A Robin wall in a quadratic-plus-quartic potential

(a) A particle on x > 0, with ψ′(0) = −ψ(0), has H = −d²/dx² + V with V = 9x⁴ + 9x² (ħ²/2m = 1). Enclose its lowest energy E₀.
(b) A particle on x > 0, with ψ′(0) = −2ψ(0), has H = −d²/dx² + V with V = 9x⁴ + 9x² (ħ²/2m = 1). Enclose its lowest energy E₀.

Bounds are rounded outwards (lower ones down, upper ones up). Gaps and percentages come from the rounded numbers as printed.

(a) The energy is ∫(ψ′² + Vψ²) − ψ(0)². Completing the square with any W gives ∫((ψ′ + Wψ)² + Uψ²), with U = V + W′ − W², plus a boundary term. The boundary term is (W(0) − 1)ψ(0)², so W(0) = 1 gives E₀ ≥ inf U.

For W = 1, U = 9x⁴ + 9x² − 1, and
  U + 1 = 9x⁴ + 9x² ≥ 0
so E₀ ≥ −1.

With W = 1 + ax, inf U is largest near a = 2.03. For W = 1 + 2x, U = 9x⁴ + 9x² + 2 − (4x² + 4x + 1), and
  U − 5/16 = 9x⁴ + 5x² − 4x + 11/16 = x(x − 1/3)²(9x + 6) + 8(x − 7/24)² + 1/144 ≥ 0
so E₀ ≥ 5/16 > 0.312.

With W = 1 + ax + bx², inf U is largest near a = 1.84 and b = 1.76. For W = 1 + 46x/25 + 44x²/25, U = 9x⁴ + 9x² + 88x/25 + 46/25 − (1936x⁴/625 + 4048x³/625 + 4316x²/625 + 92x/25 + 1), and
  U − 209/250 = (x − 1/2)²[(648/125)(x − 1/18)² + 449x²/625] + x³/625 + 67x²/2500 ≥ 0
so E₀ ≥ 209/250 = 0.836.

Upper bound. In this form of the energy a trial state needs no condition at 0. Take ψ = (1 + 4x)φ with φ = e^(−4x), so that ψ′/φ = −16x. Averaging over the normalized φ², ⟨xⁿ⁺¹⟩/⟨xⁿ⟩ = (n + 1)/8, so ⟨x⟩ = 1/8, ⟨x²⟩ = 1/32, ⟨x³⟩ = 3/256, ⟨x⁴⟩ = 3/512, ⟨x⁵⟩ = 15/4096 and ⟨x⁶⟩ = 45/16384. Then
  norm = ⟨16x² + 8x + 1⟩ = 1/2 + 1 + 1 = 5/2
  kinetic = ⟨256x²⟩ = 8
  potential = ⟨144x⁶ + 72x⁵ + 153x⁴ + 72x³ + 9x²⟩ = 405/1024 + 135/512 + 459/512 + 27/32 + 9/32 = 2745/1024
Also ψ(0)²/∫φ² = 8, so E₀ ≤ (8 + 2745/1024 − 8)/(5/2) = 549/512 < 1.073.

So 0.836 ≤ E₀ ≤ 1.073, a gap of 13% of the height above the sum of min V and the bare contact level (1.86). Numerically (uncertified) E₀ ≈ 0.8603. On the same scale the lower bounds −1.000, 0.312 and 0.836 miss it by 100%, 29% and 1.3%, and the upper by 11%.

(b) The energy is ∫(ψ′² + Vψ²) − 2ψ(0)². The boundary term is (W(0) − 2)ψ(0)², so W(0) = 2 gives E₀ ≥ inf U.

For W = 2, U = 9x⁴ + 9x² − 4, and
  U + 4 = 9x⁴ + 9x² ≥ 0
so E₀ ≥ −4.

With W = 2 + ax, inf U is largest near a = 1.00. For W = 2 + x, U = 9x⁴ + 9x² + 1 − (x² + 4x + 4), and
  U + 7/2 = 9x⁴ + 8x² − 4x + 1/2 = 8(x − 1/4)² + 9x⁴ ≥ 0
so E₀ ≥ −7/2 = −3.5.

With W = 2 + ax + bx², inf U is largest near a = 0.943 and b = 1.92. For W = 2 + 47x/50 + 48x²/25, U = 9x⁴ + 9x² + 96x/25 + 47/50 − (2304x⁴/625 + 2256x³/625 + 21409x²/2500 + 94x/25 + 4), and
  U + 153/50 = (3321/625)x²(x − 2/5)² + (2004/3125)x(x − 1/3)² + 859x²/62500 + 82x/9375 ≥ 0
so E₀ ≥ −153/50 = −3.06.

Upper bound. Take ψ = (1 + 2x)φ with φ = e^(−4x), so that ψ′/φ = −8x − 2. Averaging over the normalized φ², ⟨xⁿ⁺¹⟩/⟨xⁿ⟩ = (n + 1)/8, so ⟨x⟩ = 1/8, ⟨x²⟩ = 1/32, ⟨x³⟩ = 3/256, ⟨x⁴⟩ = 3/512, ⟨x⁵⟩ = 15/4096 and ⟨x⁶⟩ = 45/16384. Then
  norm = ⟨4x² + 4x + 1⟩ = 1/8 + 1/2 + 1 = 13/8
  kinetic = ⟨64x² + 32x + 4⟩ = 2 + 4 + 4 = 10
  potential = ⟨36x⁶ + 36x⁵ + 45x⁴ + 36x³ + 9x²⟩ = 405/4096 + 135/1024 + 135/512 + 27/64 + 9/32 = 4905/4096
Also ψ(0)²/∫φ² = 8, so E₀ ≤ (10 + 4905/4096 − 16)/(13/8) = −19671/6656 < −2.955.

So −3.060 ≤ E₀ ≤ −2.955, a gap of 11% of the height above the sum of min V and the bare contact level (0.965). Numerically (uncertified) E₀ ≈ −3.0354. On the same scale the lower bounds −4.000, −3.500 and −3.060 miss it by 100%, 48% and 2.5%, and the upper by 8.3%.